The ground state's angular momentum in a quantum ring in a non-uniform field

The Hamiltonian H = (−i∇ − A)² − 6r² acts on the continuum ring 2/3 < r < 1, with ∂ψ/∂r = 0 at r = 2/3 and ψ = 0 at r = 1. The field is B = 12r², in the hole too, so A_φ = 3r³. Which angular factor e^(imφ) has the lowest level E, and what is E?

Bounds are rounded outwards (lower ones down, upper ones up). Gaps come from the printed numbers.

The enclosed flux is Φ = 3r⁴ quanta, and sector m has the potential (m − Φ)²/r² − 6r². Since 16/27 ≤ Φ ≤ 3, any m < 0 or m > 3 has a higher potential everywhere than the nearer of those two, and can't be lowest. Put r = 2/3 + (1/3)x and call the radial function f(x). For f > 0 obeying the boundary conditions, a sector's lowest level lies within the range of Hf/f (Barta). When its numerator and denominator are expanded in x^j(1 − x)^(n − j), with n the larger degree, Hf/f is a weighted mean of the ratios of their coefficients. Numerical solutions suggest separating the sectors at 23.7.

m = 1: Hf = [−(2916 + 2916x + 729x²)f″ − (1458 + 729x)f′ − (743 + 2432x + 800x² − 928x³ − 1012x⁴ − 448x⁵ − 112x⁶ − 16x⁷ − x⁸)f]/(324 + 324x + 81x²), with f′(0) = 0.
  f = (1 − x)(17 + 17x − 6x² − 7x³ + 3x⁴), f′ = −46x − 3x² + 40x³ − 15x⁴,
  Hf/f = (121505 + 298861x + 41368x² − 112896x³ − 2100x⁴ + 17556x⁵ − 5448x⁶ − 4812x⁷ − 483x⁸ + 481x⁹ + 218x¹⁰ + 41x¹¹ + 3x¹²)/(5508 + 11016x + 4941x² − 2835x³ − 1782x⁴ + 405x⁵ + 243x⁶).
The ratios are 121505/5508 ≈ 22.06, 1756921/77112 ≈ 22.78, 11348169/489645 ≈ 23.18, 43469239/1864215 ≈ 23.32, 110300436/4739148 ≈ 23.27, 195756750/8474625 ≈ 23.10, 249607062/10931436 ≈ 22.83, 230719158/10249821 ≈ 22.51, 153592686/6935220 ≈ 22.15, 71862390/3303423 ≈ 21.75, 22432788/1051947 ≈ 21.33, 4192479/201204 ≈ 20.84, 354294/17496 ≈ 20.25, all below 23.7.

m = 0: Hf = [−(1458 + 729x)f″ − 729f′ − (304 + 200x − 348x² − 506x³ − 280x⁴ − 84x⁵ − 14x⁶ − x⁷)f]/(162 + 81x).
  f = (1 − x)(13 + 13x − 7x² − 2x³ + x⁴), f′ = −40x + 15x² + 12x³ − 5x⁴,
  Hf/f = (54368 + 66348x − 8341x² − 5115x³ + 7878x⁴ + 294x⁵ − 1350x⁶ − 447x⁷ + 27x⁸ + 49x⁹ + 12x¹⁰ + x¹¹)/(2106 + 3159x − 81x² − 891x³ + 81x⁵).
The ratios are 54368/2106 ≈ 25.82, 664396/26325 ≈ 25.24, 3645379/147339 ≈ 24.74, 11876196/488025 ≈ 24.34, 25569882/1064016 ≈ 24.03, 38262672/1604691 ≈ 23.84, 40666158/1709424 ≈ 23.79, 30738447/1287009 ≈ 23.88, 16211745/671490 ≈ 24.14, 5686200/231336 ≈ 24.58, 1194102/47385 ≈ 25.20, 113724/4374 ≈ 26.00, all above 23.7.

m = 2: Hf = [−(2916 + 2916x + 729x²)f″ − (1458 + 729x)f′ + (580 − 4160x − 2096x² + 496x³ + 958x⁴ + 448x⁵ + 112x⁶ + 16x⁷ + x⁸)f]/(324 + 324x + 81x²).
  f = (1 − x)(41 + 41x − 10x² − 17x³ + 5x⁴), f′ = −102x − 21x² + 88x³ − 25x⁴,
  Hf/f = (321212 + 719272x + 135738x² − 196427x³ + 63069x⁴ + 67518x⁵ − 5532x⁶ − 13038x⁷ − 3249x⁸ + 217x⁹ + 278x¹⁰ + 63x¹¹ + 5x¹²)/(13284 + 26568x + 13365x² − 5427x³ − 4698x⁴ + 243x⁵ + 405x⁶).
The ratios are 321212/13284 ≈ 24.18, 4573816/185976 ≈ 24.59, 29247722/1182357 ≈ 24.74, 111387553/4511943 ≈ 24.69, 282083256/11507184 ≈ 24.51, 501548922/20659455 ≈ 24.28, 643341690/26770176 ≈ 24.03, 601063254/25223967 ≈ 23.83, 406741419/17151588 ≈ 23.71, 194776407/8207649 ≈ 23.73, 62748675/2623671 ≈ 23.92, 12223143/503010 ≈ 24.30, 1089126/43740 ≈ 24.90, all above 23.7.

m = 3: Hf = [−(2916 + 2916x + 729x²)f″ − (1458 + 729x)f′ + (3361 − 5888x − 3392x² + 64x³ + 904x⁴ + 448x⁵ + 112x⁶ + 16x⁷ + x⁸)f]/(324 + 324x + 81x²).
  f = (1 − x)(4 + 4x − x² − x³), f′ = −10x + 4x³,
  Hf/f = (42604 + 62792x + 12007x² + 879x³ + 13152x⁴ + 8736x⁵ + 1272x⁶ − 840x⁷ − 492x⁸ − 124x⁹ − 17x¹⁰ − x¹¹)/(1296 + 2592x + 1296x² − 324x³ − 405x⁴ − 81x⁵).
The ratios are 42604/1296 ≈ 32.87, 531436/16848 ≈ 31.54, 2983147/98496 ≈ 30.29, 9964242/341820 ≈ 29.15, 22046796/782379 ≈ 28.18, 34003368/1239948 ≈ 27.42, 37398618/1388097 ≈ 26.94, 29416932/1097226 ≈ 26.81, 16266420/599805 ≈ 27.12, 6039036/215784 ≈ 27.99, 1357398/45927 ≈ 29.56, 139968/4374 ≈ 32.00, all above 23.7.

So the ground state has m = 1. Polynomials fitted to flatten Hf/f about the numerical energies, checked exactly, for it and for m = 2, which lies about 1.59 higher:
degree | E ≥ | E ≤ | m = 2 level ≥ | ≤ | E's gap/splitting | seconds
3 | 20.6 | 26.8 | 19 | 31 | 3.9 | 0.01
4 | 21.1 | 26.1 | 22.6 | 27.7 | 3.1 | 0.02
6 | 22.703 | 22.765 | 24.292 | 24.354 | 0.039 | 0.02
8 | 22.73439 | 22.73460 | 24.32318 | 24.32374 | 1.3e-4 | 0.03
11 | 22.73449199 | 22.73449244 | 24.32346537 | 24.32346571 | 2.8e-7 | 0.04

The candidate sectors' lowest levels are about 24.584 (m = 0), 22.734 (m = 1), 24.323 (m = 2) and 29.321 (m = 3).

The lowest sector as B is scaled:
factor | m | lower | upper
0.3 | 0 | 22.6633 | 22.6634
0.55 | 1 | 22.8691 | 22.8692
0.85 | 1 | 22.6844 | 22.6845
1 | 1 | 22.7344 | 22.7345
1.1 | 1 | 22.8203 | 22.8204
So E is lower at factor 0.85 than at 0.55, although the field is stronger.